Two qubits with XY exchange, and one mode with transverse coupling

With Pauli matrices X, Y, Z and an untruncated oscillator a, in units of a's quantum,
H = 0.5(Z₁ + Z₂) + 0.5(X₁X₂ + Y₁Y₂) + a†a + (0.4X₁ + 0.2X₂)(a + a†).
Bound the ground energy E from below, by sums of squares and by constraints on the ground state's moments.

Bounds are rounded outwards (lower ones down, upper ones up). Gaps and percentages come from the printed numbers.

H is real and commutes with Z₁Z₂(−1)^(a†a). A Ritz state with up to 6 quanta gives E ≤ −1.08552195, which is S ≈ 0.0855 below the uncoupled level at −1.000. Dropping the square A†A with A = 0.4X₁ + 0.2X₂ + a leaves −0.2 + 0.5(Z₁ + Z₂) + 0.34X₁X₂ + 0.5Y₁Y₂, so E ≥ −1.2128, a gap of 1.5 S.

Any other squares A†A may be dropped too, if what remains acts on the qubits alone. Letting A combine a, a† and qubit operators of the same symmetry gives −1.0883, closing 98% of that gap. Further terms in A, the best pair first, with the runners-up in brackets:
Z₁a and Z₁a†: −1.085587, 99.9% closed (in their place, the pair with Z₁Z₂a would reach about −1.085615 and that with Y₁Y₂a −1.088182).

Pruned and rounded, such a certificate is H = R + Σ Qᵢⱼvᵢ†vⱼ, with Q positive semidefinite and given by its lower triangle:
v = (X₁, iY₁, X₂, iY₂, a, a†),
Q = [0.308; −0.25, 0.241; 0.25, −0.239, 0.239; −0.26, 0.25, −0.249, 0.262; 0.307, −0.097, 0.103, −0.102, 0.958; 0.093, −0.097, 0.097, −0.102, 0, 0.042].
Expanding reproduces H's terms with oscillators, here up to adjoints:
X₁a: 0.307 + 0.093 = 0.4
X₂a: 0.103 + 0.097 = 0.2
a†a: 0.958 + 0.042 = 1
iY₁a: 0.097 − 0.097 = 0
iY₂a: 0.102 − 0.102 = 0
What remains is R = −1.092 + 0.002Z₂, whose lowest eigenvalue gives E ≥ −1.094. This short version closes 93% of the first gap.

Allowing every A that is linear in the oscillator is the same as minimizing ⟨H⟩ over moments of degree 2 with all ⟨A†A⟩ ≥ 0, and gives −1.08552204. An eigenstate also has ⟨[H, O]⟩ = 0.
A ground state has ⟨O†[H, O]⟩ ≥ 0 as well, since O cannot lower its energy. One case limits the fourth moment:
O = a²: ⟨0.8X₁a†²a + 0.4X₂a†²a + 2a†²a²⟩ ≤ 0.

In the table O runs over the products whose commutator fits the degree, and ⟨Oᵢ†[H, Oⱼ]⟩ is a positive matrix.
constraints | moments | lower bound | gap/S | time
degree 2: squares | 27 | −1.08552204 | 1.1e-6 | 9 ms
and [H, O] | 27 | −1.08552200 | 5.8e-7 | 10 ms
and O†[H, O] | 27 | −1.08552200 | 5.8e-7 | 30 ms
degree 4: squares alone | 65 | −1.08552204 | 1.1e-6 | 20 ms
and O†[H, O] for O = a² | 65 | −1.08552200 | 5.8e-7 | 20 ms
and [H, O] | 65 | −1.08552197 | 2.3e-7 | 20 ms
and O†[H, O] | 65 | −1.08552197* | 2.3e-7 | 60 ms
*Proved, but the solver was too inaccurate to tell whether these constraints give more.
Squares of degree 4 alone gain nothing, as their quartic terms cannot cancel. The solver's residuals are bounded with the ground state's ‖aᵏψ‖ ≤ 0.6ᵏ, which follows from taking those powers for O. Maximizing ⟨H⟩ under the last row's constraints gives E ≤ −1.0855219 with no trial state.

With ⟨H⟩ held below the Ritz bound, the sixth row encloses these moments of the equal mixture of ground states:
moment | first row's optimum (uncertified) | proved
⟨Z₁⟩ | −0.917 | [−0.9168, −0.9167]
⟨Z₂⟩ | −0.998 | [−0.9979, −0.9978]
⟨X₁X₂⟩ | 0.051 | [0.0513, 0.0514]
⟨Y₁Y₂⟩ | −0.039 | [−0.0395, −0.0394]
⟨X₁a⟩ | −0.217 | [−0.2167, −0.2166]
⟨X₂a⟩ | −0.026 | [−0.0260, −0.0259]
⟨a²⟩ | 0.092 | [0.0918, 0.0919]
⟨a†a⟩ | 0.050 | [0.0495, 0.0496]